A particle in a polyiamond of 31 triangles

·· ·· ▲A ▼B ▲C ·· ·· ··
▼D ▲E ▼F ▲G ▼H ▲I ▼J ▲K
▲L ▼M ▲N ▼O ▲P ▼Q ▲R ··
▼S ▲T ▼U ▲V ▼W ▲X ▼Y ▲Z
·· ▼a ▲b ▼c ▲d ▼e ·· ··

These equilateral triangles of side 1 are joined along their common edges. Bound the lowest eigenvalue λ₁ of the continuum −∇² with hard walls. Which corners limit the accuracy?

Bounds are rounded outwards (lower ones down, upper ones up), and the tabulated levels μ are rounded down. Gaps come from the printed bounds.

The area is 31√3/4, so Faber–Krahn gives λ₁ ≥ 1.353. Along the three lattice directions, chord lengths ℓ are at most (4, 4, 4) in E, F, G, H, I, M, N, O, P, Q, U, V and W; (4, 4, 3) in L, R, S, T, X, Y and c; (4, 3, 3) in a, b, d and e. Each chord costs at least π²/ℓ², |∇ψ|² is 2/3 of the three squared derivatives' sum, and no triangle, listed or not, has a smaller Σ1/ℓ² than the first, so λ₁ ≥ (2π²/3)(1/16 + 1/16 + 1/16) ≥ 1.233.

Crouzeix–Raviart functions are linear on each triangle and match only at edge midpoints. Their lowest level μ obeys μu = 16u − 4s, where s sums u over the other edges of an edge's two triangles. By Collatz–Wielandt, the largest s/u for any positive u on the 38 inner edges bounds μ from below:

edge | u | s | s/u ≤
AB | 11 | 28 + 11 = 39 | 3.546
AF | 28 | 11 + 39 + 51 = 101 | 3.608
BC | 11 | 11 + 29 = 40 | 3.637
CH | 29 | 11 + 52 + 42 = 105 | 3.621
DE | 22 | 39 + 41 = 80 | 3.637
EF | 39 | 28 + 22 + 41 + 51 = 142 | 3.642
EM | 41 | 22 + 39 + 31 + 57 = 149 | 3.635
FG | 51 | 28 + 39 + 52 + 68 = 187 | 3.667
GH | 52 | 29 + 51 + 68 + 42 = 190 | 3.654
GO | 68 | 51 + 52 + 72 + 74 = 249 | 3.662
HI | 42 | 29 + 52 + 26 + 45 = 152 | 3.620
IJ | 26 | 42 + 45 + 8 = 95 | 3.654
IQ | 45 | 42 + 26 + 61 + 36 = 165 | 3.667
JK | 8 | 26 | 3.250
LM | 31 | 41 + 15 + 57 = 113 | 3.646
LS | 15 | 31 + 24 = 55 | 3.667
MN | 57 | 41 + 31 + 72 + 65 = 209 | 3.667
NO | 72 | 68 + 57 + 65 + 74 = 264 | 3.667
NU | 65 | 57 + 72 + 47 + 60 = 236 | 3.631
OP | 74 | 68 + 72 + 61 + 68 = 269 | 3.636
PQ | 61 | 45 + 74 + 68 + 36 = 223 | 3.656
PW | 68 | 74 + 61 + 62 + 52 = 249 | 3.662
QR | 36 | 45 + 61 + 23 = 129 | 3.584
RY | 23 | 36 + 32 + 15 = 83 | 3.609
ST | 24 | 15 + 47 + 23 = 85 | 3.542
TU | 47 | 65 + 24 + 23 + 60 = 172 | 3.660
Ta | 23 | 24 + 47 + 13 = 84 | 3.653
UV | 60 | 65 + 47 + 62 + 46 = 220 | 3.667
VW | 62 | 68 + 60 + 46 + 52 = 226 | 3.646
Vc | 46 | 60 + 62 + 23 + 23 = 168 | 3.653
WX | 52 | 68 + 62 + 32 + 27 = 189 | 3.635
XY | 32 | 23 + 52 + 27 + 15 = 117 | 3.657
Xe | 27 | 52 + 32 + 14 = 98 | 3.630
YZ | 15 | 23 + 32 = 55 | 3.667
ab | 13 | 23 + 23 = 46 | 3.539
bc | 23 | 46 + 13 + 23 = 82 | 3.566
cd | 23 | 46 + 23 + 14 = 83 | 3.609
de | 14 | 27 + 23 = 50 | 3.572

So μ ≥ 16 − 4×11/3 = 4/3, from FG, IQ, LS, MN, NO, UV and YZ. Liu's bound 1/λ₁ ≤ 1/μ + (0.1893h)² allows for what such functions miss on triangles of side h. With h = 1 it gives λ₁ ≥ 1.272. From above, take a continuous piecewise linear ψ with these values on the lattice with h = 1/2, where dots lie on the wall:

             ·   ·   ·
           ·   3   3   ·
 ·   ·   ·   6   8   6   ·   ·   ·
   ·   3   8  12  12   8   3   1   ·
     ·   9  15  17  15   9   ·   ·   ·
   ·   8  15  19  19  15   8   ·
 ·   5  12  18  20  18  12   6   ·
   ·   7  13  17  17  14   8   2   ·
     ·   7  11  13  11   7   ·   ·   ·
       ·   4   6   6   5   ·
         ·   ·   ·   ·   ·

With Σψ² = 5869 and Σψψ′ = 15884 over neighbouring pairs, λ₁ ≤ 32(17607 − 15884)/(17607 + 15884) ≤ 1.647. On finer meshes, the same two methods give:

h | edges | μ | lower | upper | gap/upper | time
1/2 | 169 | 1.5062 | 1.486 | 1.636 | 9.2% | 10 ms
1/4 | 710 | 1.539 | 1.533 | 1.583 | 3.2% | 20 ms
1/8 | 2908 | 1.551 | 1.549 | 1.567 | 1.1% | 60 ms
1/16 | 11768 | 1.55535 | 1.5550 | 1.5609 | 0.38% | 0.7 s (also bounding λ₂ to λ₅)

The finest mesh also proves λ₂ ≥ ρ = 3.6. For a normalized trial state u of energy Λ < ρ and a field σ with div σ = −Λu, let η² = ∫|σ − ∇u|². Lehmann–Goerisch gives 1/λ₁ ≤ 1/Λ + ρη²/(Λ²(ρ − Λ)).

degree | triangles | η² | lower | upper Λ | gap/upper | time
2 | 124 | 0.010 | 1.547 | 1.5653 | 1.2% | 20 ms
4 | 124 | 0.0022 | 1.5554 | 1.5593 | 0.25% | 30 ms
2 | 232, graded | 0.0016 | 1.5565 | 1.5594 | 0.19% | 20 ms
4 | 340, graded | 1.1×10⁻⁵ | 1.557909 | 1.557929 | 0.0013% | 60 ms

At a corner of angle θ, ψ grows as r to the power 180°/θ. With degree 4 and no grading, the small triangles that touch singular corners hold these shares of η²:

corner shared by | angle | exponent | share
IJKQR | 300° | 3/5 | 57.6%
DELM | 240° | 3/4 | 12.3%
CHIJ | 240° | 3/4 | 10.9%
ADEF | 240° | 3/4 | 10.0%
XYZe | 240° | 3/4 | 8.6%
the other six together | – | – | 0.4%

The rest of the mesh holds 0.2%.